Heat-bath dynamics of the paths of a 4-state Markov chain

A doubly infinite sequence of the letters a, b, c, d is a stationary Markov chain, whose transition matrix is [[2,0,3,1], [3,2,0,1], [2,0,0,4], [0,3,2,1]]/6. At rate 1 each site is redrawn given all the others. Bound the generator's gap Δ in equilibrium.

All bounds are rounded outwards (lower ones down, upper ones up). The percentage width comes from the printed bounds, as does the percentage after “at least”, which is rounded down.

Minus the generator is H = Σhᵢ, with projectors hᵢ = 1 − (conditional average over site i). In each context, with a dot for that site, the odds of a:b:c:d are
2:0:3:0 in a·a
3:0:0:1 in a·c
2:0:12:1 in a·d
1:1:0:0 in b·a
0:4:0:3 in b·b
9:0:0:2 in b·c
3:2:0:1 in b·d
3:0:0:4 in c·c
1:0:0:2 in c·d
0:9:4:0 in d·a
0:2:0:1 in d·b
0:3:8:1 in d·d
Elsewhere its value is forced.
The moves connect all fillings of 2 or more sites, so only constants are invariant.

Path coupling gives Δ ≥ κ if a one-site difference between two copies always heals faster, by κ, than it spreads. The same update rule extends to forbidden configurations, so the copies may pass through those. The difference heals at rate 1, and spreads at the total variation by which it shifts a neighbour's law. When the site beyond is a, b, c, d, that is:
difference | left | right | worst total
a/b | 1, 1/2, 1, 1/3 | 3/5, 4/7, 3/44, 4/5 | 9/5
a/c | 3/5, 1/2, 4/7, 1 | 3/5, 0, 9/28, 4/5 | 9/5
a/d | 4/15, 1/6, 2/3, 23/52 | 9/13, 2/3, 3/4, 4/15 | 17/12
b/c | 3/4, 9/11, 3/7, 2/3 | 1/2, 4/7, 30/77, 1/2 | 107/77
b/d | 14/15, 1/2, 1/3, 2/3 | 1/2, 2/21, 9/11, 2/3 | 289/165
c/d | 4/5, 1/3, 2/21, 11/12 | 1, 2/3, 3/7, 11/12 | 23/12
So κ = 1 − 23/12 = −11/12, which fails.

On 2 free sites (in parentheses) between fixed ones, the slowest blocks of H are
a(aa,ac,ca,db,dc)a: [[312,−156,−156,0,0], [−104,169,0,0,−65], [−104,0,104,0,0], [0,0,0,80,−80], [0,−195,0,−180,375]]/260, characteristic polynomial x(1300x⁴ − 5200x³ + 6527x² − 2654x + 270), eigenvalues 0, 0.152, 0.490, 1.51, 1.85
d(ba,bb,bd,ca,cd,db,dc,dd)d: [[126,−52,−26,−48,0,0,0,0], [−78,156,−26,0,0,−52,0,0], [−78,−52,247,0,−104,0,0,−13], [−108,0,0,212,−104,0,0,0], [0,0,−39,−52,104,0,0,−13], [0,−104,0,0,0,221,−104,−13], [0,0,0,0,0,−39,52,−13], [0,0,−39,0,−104,−39,−104,286]]/156, characteristic polynomial x(x − 1)(x − 2)²(16848x⁴ − 67392x³ + 85689x² − 36594x + 4207), eigenvalues 0, 0.182, 0.506, 1, 1.49, …

The transfer matrix on a, b, c, d is [[2,0,3,1], [3,2,0,1], [2,0,0,4], [0,3,2,1]]/6. From (x − 1)(72x³ + 12x² − 6x + 7) = 0 its top eigenvalue is 1, with left vector (70, 54, 59, 72) and right (1, 1, 1, 1). So P(aa) = 14/153, P(ac) = 7/51, P(ad) = 7/153, P(ba) = 9/85, P(bb) = 6/85, P(bd) = 3/85, P(ca) = 59/765, P(cd) = 118/765, P(db) = 12/85, P(dc) = 8/85, P(dd) = 4/85.

Upper bounds. A test function Σₓe^(ikx)uₓ gives Δ ≤ f/S, its Dirichlet form over its variance, per site. Below, [w] is 1 where the string w occurs and 0 elsewhere. For u = [c] − [d] at k = π, f sums probability × rate × |change|² over one direction of each move that contributes: a(c→a)a 7/153 × 2/5 × 1; a(c→a)d 14/153 × 2/15 × 1; a(d→a)c 7/459 × 3/4 × 1; a(d→a)d 7/918 × 2/15 × 1; a(d→c)d 7/918 × 4/5 × 4; b(d→a)c 1/85 × 9/11 × 1; b(d→a)d 1/170 × 1/2 × 1; b(d→b)b 3/170 × 4/7 × 1; b(d→b)d 1/170 × 1/3 × 1; c(d→a)c 118/2295 × 3/7 × 1; c(d→a)d 59/2295 × 1/3 × 1; d(c→b)a 8/255 × 9/13 × 1; d(c→b)d 16/255 × 1/4 × 1; d(d→b)b 2/85 × 2/3 × 1; d(d→b)d 2/255 × 1/4 × 1; d(d→c)d 2/255 × 2/3 × 4. S is the Fourier sum of the covariances at all distances, and both come from unrounded values. The best few distinct bounds from each length of string, with k the best multiple of π/2 or π/3 for each u:
u | mean | covariance at distance 0, 1, … | k | S | f | Δ ≤
[c] | 59/255 | 0.178, −0.0535, 0.0364 | π | 0.479 | 788/9945 | 0.166
[d] | 24/85 | 1464/7225, −236/7225, 104/7225 | π | 312/799 | 0.0966 | 0.248
[a] − [c] | 11/255 | 0.504, −0.125, 0.0777 | π | 1.21 | 0.250 | 0.207
[c] − [d] | −13/255 | 0.511, −0.204, 0.127 | π | 1204/765 | 0.199 | 0.127
[ac] | 7/51 | 308/2601, −49/2601, 7/1734 | π | 1484/7191 | 0.0797 | 0.387
[cd] | 118/765 | 0.130, −0.0238, 0.0105 | π | 0.267 | 673/9639 | 0.262
Optimizing u on 2, 3, 4, 5 sites (7, 20, 55, 154 parameters, 0.1 s) gives Δ ≤ 0.0911, 0.0761, 0.0747, 0.0745 at k = π.

Lower bounds. Let εₘ be the least nonzero level of m consecutive terms with the worst fixed boundary. Terms more than 1 apart commute, so their products are ≥ 0, and ‖h‖ ≤ 1. Squaring the block and adding its translates, as Knabe did, then gives Δ ≥ (mεₘ − 1)/(m − 1), which no length below makes positive. More flexibly, a semidefinite program makes Σᵢⱼhᵢhⱼ/(m − |i − j|) − γΣhᵢ/m + Y⊗1 − 1⊗Y ≥ 0 on the block, where Y acts on the excited states of m − 1 terms, within each class of strings that they connect. Over all translates Y cancels and only distant products are missing, so H² ≥ γH and Δ ≥ γ.
m | largest matrix | εₘ ≥ | that boundary | unknowns in Y | γ | seconds
2 | 9 | 0.1518 | a…a | 18 | fails (≈ −0.46) | 0.05
3 | 25 | 0.1334 | a…d | 210 | fails (≈ −0.0050) | 0.1
4 | 70 | 0.1050 | a…d | 1842 | 0.0607 | 3
5 | 195 | 0.0999 | a…b | – | not run | 0.1

What mattered at m = 4. Each version of that inequality is limited by a worst block state (uncertified), whose products at distance 0, 1, … add up to about the best γ, in units of its energy. With Y = 0 it has 17, 33, 34, 16% of its energy on successive terms, whereas Y forces equal shares.
version | % of its energy in the leading contexts | products by distance | γ
Y = 0 | a·d: 34, a·a: 24, d·b: 15, d·d: 13, the rest: 14 | 1.000, −1.258, 0.108, 0.003 | none
no products beyond distance 1 | a·d: 24, a·a: 21, d·d: 16, d·b: 14, the rest: 25 | 1.000, −1.137 | none
full | a·d: 25, a·a: 21, d·b: 16, d·d: 15, the rest: 23 | 1.0000, −1.0213, 0.0773, 0.0048 | 0.0607

So 0.0607 ≤ Δ ≤ 0.0745, a width of 19% of the upper bound. The level ε₅ exceeds Δ by at least 34%.